Consistent marginals for the spin-5/2 XXZ chain with a field along x

Each site n ∈ ℤ has a spin Sₙ of length 5/2 (ħ = 1), and

H = Σₙ [SˣₙSˣₙ₊₁ + SʸₙSʸₙ₊₁ + 3 SᶻₙSᶻₙ₊₁ − 1.25 Sˣₙ].

Bound the ground-state energy per site, e, by requiring a cluster's density matrix to look translation invariant.

Gaps and percentages come from the printed, rounded numbers.

On S₁S₂S₃, sharing each term equally among its copies gives

K = (1/2) (Sˣ₁Sˣ₂ + Sʸ₁Sʸ₂ + Sˣ₂Sˣ₃ + Sʸ₂Sʸ₃) + (3/2) (Sᶻ₁Sᶻ₂ + Sᶻ₂Sᶻ₃) − (5/12) (Sˣ₁ + Sˣ₂ + Sˣ₃),

whose translates add up to H. The lowest of the 216 levels of K is −19.1943. So e ≥ −19.1943 (bounds are verified and rounded outwards). Averaged over translations, the true state has the same reduced density matrix (marginal) on S₁S₂ and S₂S₃, and minimizing ⟨K⟩ under that condition raises the bound to −19.0824. To see what matters, each row below requires one more operator to have the same mean on all its copies in the cluster. Each was picked for its gain and simplicity, from up to 13 tried at that step.

operator | copies' means in the previous optimal density matrix | e ≥ | part of the full gain so far
Sˣₙ | 0.26, 0.04, 0.26 | −19.1708 | 21%
(Sᶻₙ)² | 6.163, 6.095, 6.163 | −19.0834 | 99%

The multipliers of these conditions add terms that cancel between translates. Rounded, they give the certificate

K′ = 0.5 (Sˣ₁Sˣ₂ + Sʸ₁Sʸ₂) + 0.5 (Sˣ₂Sˣ₃ + Sʸ₂Sʸ₃) + 1.5 Sᶻ₁Sᶻ₂ + 1.5 Sᶻ₂Sᶻ₃ − 0.1 Sˣ₁ − 1.05 Sˣ₂ − 0.1 Sˣ₃ + 0.88 (Sᶻ₁)² − 1.76 (Sᶻ₂)² + 0.88 (Sᶻ₃)².

The lowest of the 216 levels of K′ is −19.0851. So e ≥ −19.0851. The last row's −19.0834 uses the multipliers before rounding, and the full −19.0824 uses all the conditions, in separate certificates.

Matrix-product states of bond dimension χ give e ≤ −19.0769 (χ = 2), −19.0798 (χ = 4) and −19.0799 (χ = 8 to 32). The best product state found has −18.8477, so the correlation energy is about 0.2322. The table's three lower bounds impose no condition, equal means for the terms of H, and equal marginals. The gap from the third to −19.0799 is given relative to the correlation energy.

cluster | states | no condition | terms of H | marginals | gap | time
S₁S₂ | 36 | −19.384 | −19.384 | −19.384 | 131% | 0.01 s
S₁S₂S₃ | 216 | −19.1943 | −19.1708 | −19.0824 | 1.1% | 0.9 s

Hence −19.0824 ≤ e ≤ −19.0799. The lower bound comes from the marginals on S₁S₂S₃, by a separate certificate that is not printed. On S₁S₂S₃, operators outside H close 97% of the gap left at −19.1708.

uncertified mean | optimum on 3 spins | trial state
SˣₙSˣₙ₊₁ + SʸₙSʸₙ₊₁ | −0.464 | −0.454
SᶻₙSᶻₙ₊₁ | −6.144 | −6.146
Sˣₙ | 0.150 | 0.150
(Sᶻₙ)² | 6.158 | 6.161

The optimum has entropy 1.13 bits on S₁S₂S₃ but 1.15 on S₁S₂, a drop that no translation-invariant state can have.

With coefficient g on O = Sˣₙ, equal marginals within S₁S₂ and freshly optimized trial states with χ ≤ 16 give:

g | e ≥ | e ≤ | product state | gap | ⟨O⟩ at the optimum | in the trial state
−0.3125 | −19.304 | −18.991 | −18.756 | 133% | 0.034 | 0.038
−0.625 | −19.320 | −19.009 | −18.774 | 132% | 0.068 | 0.075
−1.25 | −19.384 | −19.0799 | −18.8477 | 131% | 0.138 | 0.150
−1.875 | −19.492 | −19.197 | −18.970 | 130% | 0.208 | 0.226
−2.5 | −19.646 | −19.362 | −19.141 | 129% | 0.292 | 0.301